Weighted clusters for the spin-1 XY model on the Kekulé honeycomb lattice, J = (1, 0.5), Δ = 0

Spins 1 sit on the infinite Kekulé honeycomb lattice. Its 2D cell has six sites (A1 to A6), and A6(0,−1) is A6 shifted by (0,−1) cells. Each cell's nine bonds form two symmetry classes:
class 1, J₁ = 1: A1–A2, A1–A4, A2–A3, A3–A6, A4–A5, A5–A6 (making hexagons)
class 2, J₂ = 0.5: A1–A6(0,−1), A2–A5(1,−1), A3–A4(1,0) (making dimers)
H = Σ J (SˣᵢSˣⱼ + SʸᵢSʸⱼ + Δ SᶻᵢSᶻⱼ) counts each bond once, with Δ = 0 and ħ = 1. Bound the ground-state energy per site, e.

Bounds are rounded outwards (lower ones down, upper ones up), and the levels in the term-by-term sum down. Unless stated otherwise, gaps and percentages come from the printed numbers.

Let t₁, t₂ be the means of ⟨SˣSˣ + SʸSʸ⟩ over each class and z₁, z₂ those of ⟨SᶻSᶻ⟩ over each class. Then e = t₁ + 0.25 t₂. One bond splits by its total Sᶻ, with levels ±√2, 0, −1, 1, 0 in class 1; ±√0.5, 0, −0.5, 0.5, 0 in class 2. Term by term, e ≥ −1.4143 − (1/2) × 0.7072 = −1.7679.

Any state bounds e from above. These repeat a unit along the given cell vectors, perhaps with commuting or disjoint gates on top, so that interval arithmetic can evaluate them on the infinite lattice.
optimized unit | repeated by | e ≤
six unentangled spins | (1,0) (0,1) | −1.25 + 10⁻⁶
six spins with 9 commuting gates exp(−iθSᶻSᶻ), one a bond, in local axes | (1,0) (0,1) | −1.3172
two 6-site clusters | (1,0) (1,−2) | −1.3225
one 6-site cluster joined by three 2-site gates | (1,0) (0,1) | −1.3307

For Anderson's cluster bound, spread one cell's total couplings, 6 for t₁, 1.5 for t₂, 0 for z₁ and 0 for z₂, over the matching terms in a cluster, to make an operator W. Averaged over its symmetry copies, ⟨W⟩ = 6e in the ground state, so e ≥ λ/6 for its lowest eigenvalue λ. The weights can be tuned, and other terms added with weights that cancel over equivalent places, since neither changes that average. These are five of 20 clusters tried with tuned weights, each the best trade-off of bound and simplicity in its size range, except III, picked as a weaker contrast:
I, A1 with its three neighbours: A1, A6(0,−1), A2, A4
II, a class-2 bond with three of its four neighbours: A1, A6(0,−1), A4, A2, A5(0,−1)
III, a hexagon: A1, A4, A3(−1,0), A2(−1,0), A5(0,−1), A6(0,−1)
IV, A1 with two of its three neighbours and four further sites: A1, A2, A4, A3(−1,0), A5(1,−1), A3, A5
V, A1 with its three neighbours and five further sites: A1, A6(0,−1), A2, A4, A3, A5, A6, A3(−1,0), A5(1,−1)

The table has certified lower bounds on e, with the number of free weights in brackets. The gap is from a row's best bound to the best trial state's energy, relative to that energy's magnitude, 1.3307.
cluster | sites | bonds by class | equal weights | tuned weights | added one- and two-site terms | added three-site terms | gap | seconds
I | 4 | 2+1 | −1.4494 | none free | −1.4423 (2) | none free | 8.4% | 0.3
II | 5 | 3+1 | −1.4502 | −1.4309 (4) | −1.4110 (16) | −1.4085 (48) | 5.8% | 1
III | 6 | 3+3 | −1.5119 | none free | none free | none free | 14% | 0.1
IV | 7 | 4+2 | −1.4033 | −1.3908 (2) | −1.3815 (15) | −1.3812 (54) | 3.8% | 3
V | 9 | 6+3 | −1.3783 | −1.3720 (6) | −1.3688 (41) | not run | 2.9% | 13
On V, tuned weights close 13% of the gap from −1.3783 and added one- and two-site terms 6.7%. The 5 sites of II beat the 6 of III by 0.1034.

Number the sites of V from 1 to 9. Each row's terms share its weight evenly.
for | terms | equal weight | mean in a ground state of that W | tuned weight
t₁ | 1–3, 1–4 | 2 | −1.077 | 3.8
t₁ | 3–5, 4–6 | 2 | −1.101 | 1.7
t₁ | 5–7, 6–7 | 2 | −1.132 | 0.5
t₂ | 1–2 | 0.5 | −1.102 | 0.7
t₂ | 3–9, 4–8 | 1 | −1.099 | 0.8
z₁ | 1–3, 1–4 | 0 | −0.126 | −0.4
z₁ | 3–5, 4–6 | 0 | −0.148 | 0.3
z₁ | 5–7, 6–7 | 0 | −0.178 | 0.1
z₂ | 1–2 | 0 | −0.124 | 0
z₂ | 3–9, 4–8 | 0 | −0.123 | 0
Equal weights let t₁ be −1.132 on 5–7 but −1.077 on the equivalent 1–3. Tuning gives these two terms the weights 0.25 and 1.9, and both means become −1.108 in a mixture of the tuned W's lowest states. For total Sᶻ = 0, 1, 2, 3, 4, W's lowest levels are −8.2334, −8.1888, −8.0499, −7.7995, −7.4053, and no other sector goes below the least of them. With these rounded weights, interval Cholesky factorization proves W ≥ −8.2335, so e ≥ −1.3723. The table's −1.3720 comes from a separate certificate, with the weights tuned to seven decimals.

That optimum still tells apart operators that the lattice makes equivalent. Added terms equalize the sets (a), (b) and (c) in turn, each the best of up to four tried, using nine of the 35 further free weights.
set | added terms | mean just before its turn | weight
(a) | SˣSˣ + SʸSʸ on 1–8, 1–9 | 0.990 | −0.46
(a) | SˣSˣ + SʸSʸ on 2–3, 2–4 | 1.012 | 0.43
(a) | SˣSˣ + SʸSʸ on 5–9, 6–8 | 1.041 | 0.03
(b) | (Sᶻ₁)² | 0.493 | 0.33
(b) | (Sᶻ₂)² | 0.457 | −0.2
(b) | (Sᶻ₃)², (Sᶻ₄)² | 0.487 | 0.12
(b) | (Sᶻ₅)², (Sᶻ₆)² | 0.470 | −0.24
(b) | (Sᶻ₇)² | 0.488 | −0.02
(b) | (Sᶻ₈)², (Sᶻ₉)² | 0.442 | 0.01
(c) | SˣSˣ + SʸSʸ on 2–5, 2–6 | −1.024 | −0.2
(c) | SˣSˣ + SʸSʸ on 3–8, 4–9 | −0.999 | 0.29
(c) | SˣSˣ + SʸSʸ on 7–8, 7–9 | −1.027 | −0.09
The ten earlier weights are now 3.74, 2.13, 0.13, 1.72, −0.22, 0.55, −0.7, 0.15, −1.01, 1.01. With this rounding, W ≥ −8.2132, so e ≥ −1.3689, a gain of 0.0034. With unrounded weights, the three steps bring 41.5%, 36.3% and 22.2% of the gain. The table's −1.3688 comes from a separate certificate, with all 41 free weights tuned to seven decimals.

The best lower bound is the table's entry for V with added one- and two-site terms, whose certificate isn't printed. So −1.3688 ≤ e ≤ −1.3307, which is 0.0807 to 0.1188 below the unentangled state's −1.25. Quantum Monte Carlo on 864 sites at temperature 1/20 gives an uncertified −1.3362 ± 0.0004, 86% of the way from the lower bound to the upper.
uncertified mean | optimum of cluster V | best trial state | difference × coefficient in e
t₁ | −1.1087 | −1.0913 | 0.0174
t₂ | −1.0402 | −0.9579 | 0.0206
z₁ | −0.1471 | −0.1291 | 0.0000
z₂ | −0.0766 | −0.0575 | 0.0000
The last column adds up to 0.0380, which differs from cluster V's gap of 0.0381 owing to rounding.

Retuning cluster IV, without added terms, at other values of Δ gives these bounds, beside its uncertified means:
Δ | e ≥ | t₁ | t₂ | z₁ | z₂
−0.6 | −1.2958 | −1.10 | −1.09 | −0.11 | −0.09
−0.4 | −1.3239 | −1.11 | −1.09 | −0.13 | −0.10
−0.2 | −1.3555 | −1.12 | −1.09 | −0.14 | −0.10
0.2 | −1.4302 | −1.12 | −1.08 | −0.18 | −0.12
0.4 | −1.4742 | −1.12 | −1.06 | −0.20 | −0.13
0.8 | −1.5788 | −1.09 | −1.02 | −0.26 | −0.15
Used as a trial state at another Δ, the original ground state has energy e + (z₁ + 0.25 z₂)(Δ), which can't be below that row's bound. Since e ≤ −1.3307, Δ = 0.8 gives z₁ + 0.25 z₂ ≥ (−1.5788 + 1.3307)/0.8 ≥ −0.311 and Δ = −0.6 gives z₁ + 0.25 z₂ ≤ (−1.2958 + 1.3307)/(−0.6) ≤ −0.058.